30 particles with the Coulomb repulsion 1/r in a periodic 2D cell

30 identical classical particles lie in a periodic cell of area 30, which is a 1 : 2 rectangle. They and their images interact by v(r) = 1/r, in a uniform neutralizing background. Enclose e₀, the least value of the energy per particle e.

Bounds, including those on the frustration, are rounded outwards (lower ones down, upper ones up) after allowing for numerical error, which can move even a round value. Gaps come from the printed bounds.

The edges are 3.873, 7.746, and the wave exp(2πik·x) with indices (n₁ n₂) has k² = q/60, where q = 4n₁² + n₂². Take Ewald's split v = s + w with s = erfc(√π r)/r, and let a hat denote the Fourier transform. Then e = b + ½ Σ s(r) + ½ Σ m ŵ(k). The first sum is over a particle's partners and images, averaged over particles, and the second over k ≠ 0, with m = |Σ exp(2πik·x)|²/900. The constant is b = [−ŝ(0) − w(0)]/2 = −2. Both sums are nonnegative, so e₀ ≥ −2.0001.

A Bravais lattice fits if its reciprocal basis has integer indices with determinant ±30. The best found are:
basis | q | first three r (partners) | ½ Σ s | ½ Σ m ŵ | e, at most
(1 8) (4 2) | 68, 68 | 1.065 (4), 1.095 (2), 1.826 (2) | 0.019827833 | 0.019827833 | −1.96034433
(2 7) (4 −1) | 65, 65 | 1.041 (4), 1.155 (2), 1.732 (2) | 0.02075 | 0.02075 | −1.95850
(3 5) (3 −5) | 61, 61 | 1.008 (4), 1.291 (2), 1.549 (2) | 0.02380 | 0.02380 | −1.95240
(1 7) (4 −2) | 53, 68 | 0.94 (2), 1.065 (2), 1.396 (2) | 0.0274 | 0.0274 | −1.9452
None of 304 numerical descents beats the first.

Following Delsarte and Yudin, move a function g(x) = Σ g_k cos(2πk·x)/30 from the first sum to the second. Both stay nonnegative if g lies below s summed over images and g_k ≥ −ŵ(k), and the bound rises by [g₀ − g(0)]/2. Linear programs find g, and Taylor bounds on boxes prove the inequality. Gaps are relative to the 0.0397 between b and the upper bound. Unused waves have g_k = 0, so their ½ Σ m ŵ is dropped, which is listed for the best trial on the same scale. The relaxed (dual) optimum can give an unused wave an impossible m ≤ −0.002, and the first with k² < 5.5 is named.
q up to | waves | lower bound | gap | dropped | violated | seconds
20 | 36 | −1.9945 | 86% | 50% | m(0 5) = −0.13 | 0.2
40 | 66 | −1.9845 | 61% | 50% | m(2 5) = −0.59 | 0.2
65 | 104 | −1.9807 | 51% | 50% | m(0 9) = −0.073 | 0.3
128 | 204 | −1.960587 | 0.61% | under 0.1% | m(3 10) = −0.041 | 0.7 (second of two passes)
200 | 318 | −1.96035230 | 0.020% | under 0.1% | m(3 13) = −0.0038 | 1.4 (second of two passes)
296 | 474 | −1.96034445 | 0.00030% | under 0.1% | – | 2.0 (second of two passes)
So −1.96034445 ≤ e₀ ≤ −1.96034433. The smallest gaps also reflect the solver's tolerance, which tightens from row to row.

Some waves of the best certificate, with m averaged over those related by symmetry (uncertified; 0 means zero within the solvers' tolerance):
indices | number | q | k | ŵ | ŵ + g_k | m, relaxed | m, trial
(0 1) | 2 | 1 | 0.129 | 5.78 | 5.83 | 0 | 0
(0 2) | 2 | 4 | 0.258 | 2.00 | 2.04 | 0 | 0
(1 0) | 2 | 4 | 0.258 | 2.00 | 2.03 | 0 | 0
(0 7) | 2 | 49 | 0.904 | 0.0260 | 0.00897 | 0 | 0
(2 6) | 4 | 52 | 0.931 | 0.0211 | 0.00525 | 0 | 0
(3 4) | 4 | 52 | 0.931 | 0.0211 | 0.00514 | 0 | 0
(1 7) | 4 | 53 | 0.940 | 0.0197 | 0.00459 | 0 | 0
(3 5) | 4 | 61 | 1.008 | 0.0114 | 1.2×10⁻⁸ | 0 | 0
(0 8) | 2 | 64 | 1.033 | 0.00932 | 2.0×10⁻⁸ | 0 | 0
(4 0) | 2 | 64 | 1.033 | 0.00932 | 7.9×10⁻⁹ | 0 | 0
(2 7) | 4 | 65 | 1.041 | 0.00872 | 0 | 0.00037 | 0
(4 1) | 4 | 65 | 1.041 | 0.00872 | 1.6×10⁻⁵ | 0 | 0
(1 8) | 4 | 68 | 1.065 | 0.00716 | 0 | 0.50 | 0.50
(4 2) | 4 | 68 | 1.065 | 0.00716 | 0 | 0.50 | 0.50
(3 6) | 4 | 72 | 1.095 | 0.00551 | 0 | 0.50 | 0.50
(4 3) | 4 | 73 | 1.103 | 0.00516 | 0 | 0.00045 | 0
(2 8) | 4 | 80 | 1.155 | 0.00329 | 7.6×10⁻⁹ | 0 | 0
(4 4) | 4 | 80 | 1.155 | 0.00329 | 1.5×10⁻⁷ | 0 | 0
(0 9) | 2 | 81 | 1.162 | 0.00309 | 5.0×10⁻⁵ | 0 | 0
(1 9) | 4 | 85 | 1.190 | 0.00239 | 1.3×10⁻⁸ | 0 | 0

The infinite triangular crystal has e = −1.96051579. This cell provably frustrates it, by between 0.000171 and 0.000172 per particle.